4 particles with the Coulomb repulsion 1/r in a periodic 2D cell

4 identical classical particles lie in a periodic cell of area 4, which is a 60° rhombus. They and their images interact by v(r) = 1/r, in a uniform neutralizing background. Enclose e₀, the least value of the energy per particle e.

Bounds, including the one on the difference from the infinite crystal, are rounded outwards (lower ones down, upper ones up). Gaps come from the printed bounds.

The edges are 2.149, 2.149, and the wave exp(2πik·x) with indices (n₁ n₂) has k² = q/3.464, where q = n₁² + n₂² − n₁n₂. Take Ewald's split v = s + w with s = erfc(√π r)/r, and let a hat denote the Fourier transform. Then e = b + ½ Σ s(r) + ½ Σ m ŵ(k). The first sum is over a particle's partners and images, averaged over particles, and the second over k ≠ 0, with m = |Σ exp(2πik·x)|²/16. The constant is b = [−ŝ(0) − w(0)]/2 = −2. Both sums are nonnegative, and a particle's own images give 1.00×10⁻⁷, so e₀ ≥ −2.0000.

A Bravais lattice fits if its reciprocal basis has integer indices with determinant ±4. The best found are:
basis | q | first three r (partners) | ½ Σ s | ½ Σ m ŵ | e, at most
(2 0) (0 2) | 4, 4 | 1.075 (6), 1.861 (6), 2.149 (6) | 0.0197421053 | 0.0197421053 | −1.960515789
(1 2) (2 0) | 3, 4 | 0.931 (2), 1.075 (2), 1.422 (4) | 0.02823 | 0.02823 | −1.9435
(1 0) (2 4) | 1, 12 | 0.537 (2), 1.075 (2), 1.612 (2) | 0.33801 | 0.33801 | −1.323
None of 303 numerical descents beats the first.

Following Delsarte and Yudin, move a function g(x) = Σ g_k cos(2πk·x)/4 from the first sum to the second. Both stay nonnegative if g lies below s summed over images and g_k ≥ −ŵ(k), and the bound rises by [g₀ − g(0)]/2. Linear programs find g, and Taylor bounds on boxes prove the inequality. Gaps are relative to the 0.0395 between b and the upper bound. Unused waves have g_k = 0, so their ½ Σ m ŵ is dropped, which is listed for the best trial on the same scale. The relaxed (dual) optimum can give an unused wave an impossible m ≤ −0.002, and the first with k² < 5.5 is named.
q up to | waves | lower bound | gap | dropped | violated | seconds
1 | 6 | −1.9803 | 50% | 50% | – | 0.04
3 | 12 | −1.9803 | 50% | 50% | – | 0.04
7 | 30 | −1.96052088 | 0.013% | under 0.1% | – | 0.06 (second of two passes)
9 | 36 | no gain | – | under 0.1% | – | 0.06
16 | 60 | −1.960515810 | 5.3×10⁻⁵% | under 0.1% | – | 0.05 (second of two passes)
So −1.960515810 ≤ e₀ ≤ −1.960515789. The smallest gaps also reflect the solver's tolerance, which tightens from row to row.

The waves of the best certificate, with m averaged over those related by symmetry (uncertified; 0 means zero within the solvers' tolerance):
indices | number | q | k | ŵ | ŵ + g_k | m, relaxed | m, trial
(1 1) | 6 | 1 | 0.537 | 0.331 | 0.317 | 0 | 0
(2 1) | 6 | 3 | 0.931 | 0.0211 | 0.00014 | 0 | 0
(2 2) | 6 | 4 | 1.075 | 0.00658 | 0 | 1 | 1
(3 2) | 12 | 7 | 1.422 | 0.000258 | 7.6×10⁻⁵ | 0 | 0
(3 3) | 6 | 9 | 1.612 | 3.31×10⁻⁵ | 0.00020 | 0 | 0
(4 2) | 6 | 12 | 1.861 | 1.66×10⁻⁶ | 0 | 1 | 1
(4 3) | 12 | 13 | 1.937 | 6.19×10⁻⁷ | 4.7×10⁻⁵ | 0 | 0
(4 4) | 6 | 16 | 2.149 | 3.33×10⁻⁸ | 0 | 1 | 1

The infinite triangular crystal has e = −1.960515789. The trial matches that, and nothing in this cell is more than 2.1×10⁻⁸ lower.